Band bottom of a tetragonal array of antidots with space group P4/nmm

A particle in the infinite continuum has H = −∇²/(4π²) + V. The cell is spanned by perpendicular vectors of lengths 1, 1 and 0.8. With centres in fractional coordinates, V = 20 in balls of radius 0.11 centred at (0.05, 3/4, 1/8), (1/4, 0.55, 7/8), (1/4, 0.95, 7/8), (0.45, 3/4, 1/8), (0.55, 1/4, 7/8), (3/4, 0.05, 1/8), (3/4, 0.45, 1/8) and (0.95, 1/4, 7/8); and V = 0 elsewhere. Bound its least energy E₀.

Bounds are rounded outwards (lower ones down, upper ones up), and each term in a sum's upper bound is rounded up. Percentage widths come from the printed numbers.

The balls fill f = 8×(4π/3)×0.11³/0.8 ≈ 0.055753 of the cell. So ⟨V⟩ ≈ 1.11506, its variance is σ² ≈ 21.058, and 0 ≤ E₀ ≤ 1.116. Wave vectors are listed in the reciprocal basis, so exp(2πi G·r) is periodic for integers G = (h, j, l), and |G|² = h² + j² + 1.5625l². The ground state is periodic, and every wave but the constant has kinetic energy t = |G|² ≥ 1. Temple's bound fails, since 1 doesn't exceed ⟨V⟩. Capping all those t at 1 lowers H to 1 + V minus the projector on the constant. So E is a lower bound if 1 + V − E is positive, with harmonic mean at least 1. At E = 0.053 that mean is 1/(0.055753/20.947 + 0.944247/0.947) ≈ 1.0002.

The Fourier coefficients are V(G) = V f F S, where F = 3(sin x − x cos x)/x³ at x = 2π|G| × radius, and S is the mean of exp(−2πi G·r) over the centres. Let w sum |V(G)|² over a set of equivalent G, so that by Parseval the w total σ². Among the first shells, it vanishes for (1, 0, 0) and (2, 1, 0). Off the constant, H ≥ t, so by the Schur complement any E below 1 with Σ w/(t − E) ≤ ⟨V⟩ − E is a lower bound. Try E = −1.809, with F and w calculated from unrounded values:

G | count | t | x | F | S | w | w/(t + 1.809) ≤
(0, 0, 1) | 2 | 1.5625 | 0.86 | 0.927 | 0.707 | 1.0692 | 0.3172
(1, 1, 0) | 4 | 2 | 0.98 | 0.908 | 0.309 | 0.3913 | 0.1028
(1, 0, 1) | 8 | 2.5625 | 1.11 | 0.883 | 0.244 | 0.4627 | 0.1059
(1, 1, 1) | 8 | 3.5625 | 1.30 | 0.840 | 0.219 | 0.335 | 0.0624
(2, 0, 0) | 4 | 4 | 1.38 | 0.822 | −0.095 | 0.0306 | 0.0053
(2, 0, 1) | 8 | 5.5625 | 1.63 | 0.758 | −0.068 | 0.0261 | 0.0036

The remaining 18.743, or 89% of σ², has t ≥ 6.25 and adds at most 2.3258. The total, 2.9230, is under ⟨V⟩ − E ≥ 2.9240, so E₀ ≥ −1.809, which is worse than 0.053, and even than min V.

Now keep all waves below t = Λ, and write [g] for a function's matrix in them. Schur's bound subtracts ([V²] − [V]²)/(Λ − E) from [V]. Capping the kinetic energy at Λ replaces [V] by [1/(Λ + V − E)]⁻¹ − Λ + E, since a positive g is at least [1/g]⁻¹. Either way, E is a lower bound if t plus that matrix has no eigenvalue below E.

waves | Λ | Ritz (upper) | Schur | capped | width/(⟨V⟩ − E₀) | time
1 | 1 | 1.12 | −3.54 | 0.05 | 138% | 3 ms
19 | 3.56 | 0.50 | −3.34 | 0.15 | 45% | 5 ms
47 | 6.25 | 0.49 | −2.18 | 0.22 | 35% | 8 ms
153 | 13 | 0.359 | 0.189 | 0.290 | 8.9% | 25 ms
395 | 24.25 | 0.342 | 0.293 | 0.311 | 4.0% | 0.2 s
1011 | 45 | 0.341 | 0.316 | 0.322 | 2.5% | 3.3 s

So 0.322 ≤ E₀ ≤ 0.341. The table's percentages take ⟨V⟩ − E₀ as 0.77406. From 153 waves on, the width falls about as Λ^−1.0. The Ritz state has kinetic energy 0.23, and 0.54% of its weight in the balls, which fill 5.6%.

Second-order perturbation theory has Σw/t ≈ 0.6843 + 0.1957 + 0.1806 + 0.0940 + 0.0077 + 0.0047, plus at most 2.9989. Its energy, in [−3.051, −0.051], is provably too low.

At other strengths:

V scaled by | ⟨V⟩ | capped, one wave | E₀ from 395 waves
−1 | −1.115 | −19.059 | [−9.9, −8.0]
0.25 | 0.279 | 0.046 | [0.1720, 0.1787]
1 | 1.115 | 0.053 | [0.311, 0.342]
4 | 4.460 | 0.055 | [0.388, 0.478]